Bound states of a waveguide link with two leads

· A · · · ·
B C D E F ·
· G H I J K
L M · · · ↓
↓ · · · · ·

The lettered columns are 2, 2, 2, 2, 1 and 1 wide, and the rows, from the top, 1, 1, 1 and 2 high. Each arrow continues its row or column to infinity. With hard walls, bound the eigenvalues λₙ of −∇² below the continuum.

Bounds are rounded outwards (lower ones down, upper ones up). Gaps and binding energies come from the printed numbers.

The leads are 1 and 2 wide, so the continuum's edge is π²/4 = 2.467401. Hersch's method gives each shared border its own number p, and adds p∫ψ² over that border to the energy on one side and −p∫ψ² on the other, which changes nothing in total. Each piece then separates into intervals with these Robin coefficients at their ends (∞ at walls), and λ₁ is at least the lowest piece's level. The table gives each interval's two coefficients and its ground state, with rounded constants and coordinates measured within the piece, and adds up the exact levels, each rounded down.

piece | x ends: ground state | y ends: ground state | level ≥
A | (∞, ∞): sin(πx/2) | (−1.3, ∞): sinh(0.978(1−y)) | 2.467 − 0.956 = 1.511
B | (∞, −2.9): sinh(2.90x) | (∞, ∞): sin(πy) | −8.410 + 9.869 = 1.459
C | (2.9, 0.7): sin(0.946x + 0.32) | (−0.2, 1.3): sin(0.780(1−y) + 0.54) | 0.895 + 0.607 = 1.502
D | (−0.7, 1.1): sinh(0.678(2−x) + 0.72) | (−0.2, ∞): sin(1.43(1−y)) | −0.461 + 2.050 = 1.589
E | (−1.1, 1.1): exp(−1.1x) | (0.1, ∞): sin(1.63(1−y)) | −1.210 + 2.663 = 1.453
F | (−1.1, ∞): sinh(0.553(1−x)) | (−0.3, ∞): sin(1.35(1−y)) | −0.307 + 1.829 = 1.522
G | (∞, 1.1): sin(1.16x) | (0, 0.2): cos(0.433y) | 1.354 + 0.187 = 1.541
H | (−1.1, 0.8): cosh(1.10(2−x) + 0.92) | (∞, 0.2): sin(1.69y) | −1.220 + 2.851 = 1.631
I | (−0.8, 1.3): sinh(0.783(2−x) + 0.70) | (∞, −0.1): sin(1.50y) | −0.613 + 2.263 = 1.650
J | (−1.3, 2.1): sinh(1.25(1−x) + 0.68) | (∞, 0.3): sin(1.74y) | −1.554 + 3.032 = 1.478
K | (−2.1, ∞): sinh(2.03(1−x)) | (2.89, ∞): sin(2.44(1−y)) | −4.116 + 5.955 = 1.839
L | (∞, −0.3): sin(0.526x) | (0.97, ∞): sin(1.14(2−y)) | 0.277 + 1.295 = 1.572
M | (0.3, ∞): sin(0.940(2−x)) | (∞, 0): sin(πy/4) | 0.883 + 0.616 = 1.499

The lead at L, with p = −0.97, has π²/4 − 0.97² ≥ 1.526 and the lead at K, with p = −2.89, has π² − 2.89² ≥ 1.517. So λ₁ ≥ 1.453.

Cutting off a lead 1.5 widths down with a Robin wall of coefficient κ leaves a tail that costs at least its threshold minus κ². So λₙ is at least the smaller of that and the cut region's n-th level, which finite elements bound by Lehmann–Goerisch. The same functions, with tails that decay at the rate κ, give upper bounds. Binding is the edge minus the upper bound.

n | widest lead's κ | lower | upper | binding/edge | gap/binding
1 | 0.7695 | 1.87499 | 1.87506 | 24.0% | 0.012%
2 | 0.3804 | 2.32254 | 2.32260 | 5.87% | 0.041%

Neumann cuts at the arrows' tails (Robin ones in narrower leads) leave level 3 at or above 2.833, so exactly two levels lie below the edge. The maps give the trial probabilities in percent (uncertified), with the sign of ψ, or ± where both signs matter.

n = 1, with 2% in the leads:
 ·  3  ·  ·  ·  ·
<1 22  5 <1 <1  ·
 · 29  6 <1 <1 <1
 9 24  ·  ·  ·  ·

n = 2, with 26% in the leads:
  ·  −1   ·   ·   ·   ·
 <1 −10  −4  −1  <1   ·
  ·  −5  −4  −1  <1  <1
+37 +11   ·   ·   ·   ·